Classical spins with compass and single-ion terms on the square bilayer, with J₁, K₁, J₁′ and A

The infinite square bilayer consists of the integer points (x, y, z) with z = 0 or 1, with metric R² = x² + y² + z². Each site has a classical unit vector S in three dimensions, and each pair of class 1 has the energy J₁ S·S′ + K₁(n·S)(n·S′) and each pair of class 1′ has the energy J₁′ S·S′. For the separation (x, y, z) from S to S′, n is the shortest integer vector along it. Each site adds A S_z².

class | R² | example | pairs per site
1 | 1 | (0,0,0) to (1,0,0), Δz = 0 | 2
1′ | 1 | (0,0,0) to (0,0,1), Δz = ±1 | 1/2

Bound the ground-state energy per site, E₀, for (J₁, K₁, J₁′, A) = (1, −3, 2, −1), (−2, −1, 1, 1), (3, −2, −3, −3) and (−2, 4, 3, 2).

Lower bounds given as decimals are rounded down. Gaps come from the printed bounds.

The Luttinger–Tisza method relaxes |S| = 1 on every site to ⟨|S|²⟩ = 1 on average. The energy is then a quadratic form in Fourier modes, so E₀ ≥ min λ(k), where λ is the lowest eigenvalue of Λ = ½ Σ M e^(ik·r), summed over the separations r from one sublattice to another, with M the matrix of a bond S·MS′ (and twice the single-ion matrix at r = 0). Here k·r = ux + vy, and the sublattices are those of (0,0,0) and (0,0,1). The nonzero upper entries are
Λ(1x,1x) = Λ(2x,2x) = J₁(cos u + cos v) + K₁ cos u
Λ(1x,2x) = Λ(1y,2y) = Λ(1z,2z) = (1/2)J₁′
Λ(1y,1y) = Λ(2y,2y) = J₁(cos u + cos v) + K₁ cos v
Λ(1z,1z) = Λ(2z,2z) = J₁(cos u + cos v) + A

Symmetric points of the zone, with some exact eigenvalues, are:
k₁ = (0°, 0°): (4J₁ + 2K₁ − J₁′)/2 (×2), (4J₁ − J₁′ + 2A)/2, (4J₁ + 2K₁ + J₁′)/2 (×2), (4J₁ + J₁′ + 2A)/2
k₂ = (180°, 0°): (−2K₁ − J₁′)/2, (J₁′ − 2K₁)/2, (2K₁ − J₁′)/2, (2A − J₁′)/2, (2K₁ + J₁′)/2, (J₁′ + 2A)/2
k₃ = (180°, 180°): (−4J₁ − 2K₁ − J₁′)/2 (×2), (J₁′ − 4J₁ − 2K₁)/2 (×2), (2A − 4J₁ − J₁′)/2, (J₁′ + 2A − 4J₁)/2

For (1, −3, 2, −1), the largest singular value of M is 2 in class 1 and 2 in class 1′, and the single-ion term is at least −1, so term by term E₀ ≥ −2·2 − (1/2)·2 − 1 = −6.
In floating point, λ = −2, −4, −4 at the symmetric points. The least found is −4, at k₂ and k₃. A grid of N steps along each reciprocal period misses at most B(2π/N)²/8, where B sums bounds on Λ's second derivatives in those phases. With B = 4, the grids N = 8, 64, 8192 (refined only where needed, in interval arithmetic) each have the least λ = −4, and so prove E₀ ≥ −4.31, −4.0049, −4.0001.
Collinear spins with periods (1,1,0), (1,−1,0), pointing along [0,0,−1] at (0,0,0), (1,0,1); [0,0,1] at (1,0,0), (0,0,1), have energies per site, coupling by coupling, of (−2, 0, −1, −1) and E = −4. So −4.0001 ≤ E₀ ≤ −4. Relative to the size of the upper bound, the gaps were 50% (terms) and 0.0025% (Luttinger–Tisza, all from the grid and rounding).

For (−2, −1, 1, 1), the largest singular value of M is 3 in class 1 and 1 in class 1′, and the single-ion term is at least 0, so term by term E₀ ≥ −2·3 − (1/2)·1 = −13/2.
Here λ = −11/2, −3/2, 9/2 at the symmetric points. The least found is −11/2, at k₁. With B = 6, the grids N = 8, 64, 8192 each have the least λ = −11/2, and so prove E₀ ≥ −5.97, −5.5073, −5.5001.
Collinear spins with periods (1,0,0), (0,1,0), pointing along [1,0,0] at (0,0,0); [−1,0,0] at (0,0,1), have energies (−4, −1, −1/2, 0) and E = −11/2. So −5.5001 ≤ E₀ ≤ −11/2. The gaps were 18% (terms) and 0.0018% (Luttinger–Tisza, all from the grid and rounding).

For (3, −2, −3, −3), the largest singular value of M is 3 in class 1 and 3 in class 1′, and the single-ion term is at least −3, so term by term E₀ ≥ −2·3 − (1/2)·3 − 3 = −21/2.
Here λ = 3/2, −9/2, −21/2 at the symmetric points. The least found is −21/2, at k₃.
Collinear spins with periods (1,1,0), (1,−1,0), pointing along [0,0,−1] at (0,0,0), (0,0,1); [0,0,1] at (1,0,0), (1,0,1), have energies (−6, 0, −3/2, −3) and E = −21/2. So E₀ = −21/2.

For (−2, 4, 3, 2), the largest singular value of M is 2 in class 1 and 3 in class 1′, and the single-ion term is at least 0, so term by term E₀ ≥ −2·2 − (1/2)·3 = −11/2.
Here λ = −7/2, −11/2, −3/2 at the symmetric points. The least found is −11/2, at k₂.
Collinear spins with periods (1,0,0), (0,2,0), pointing along [0,1,0] at (0,0,0), (0,1,1); [0,−1,0] at (0,1,0), (0,0,1), have energies (0, −4, −3/2, 0) and E = −11/2. So E₀ = −11/2.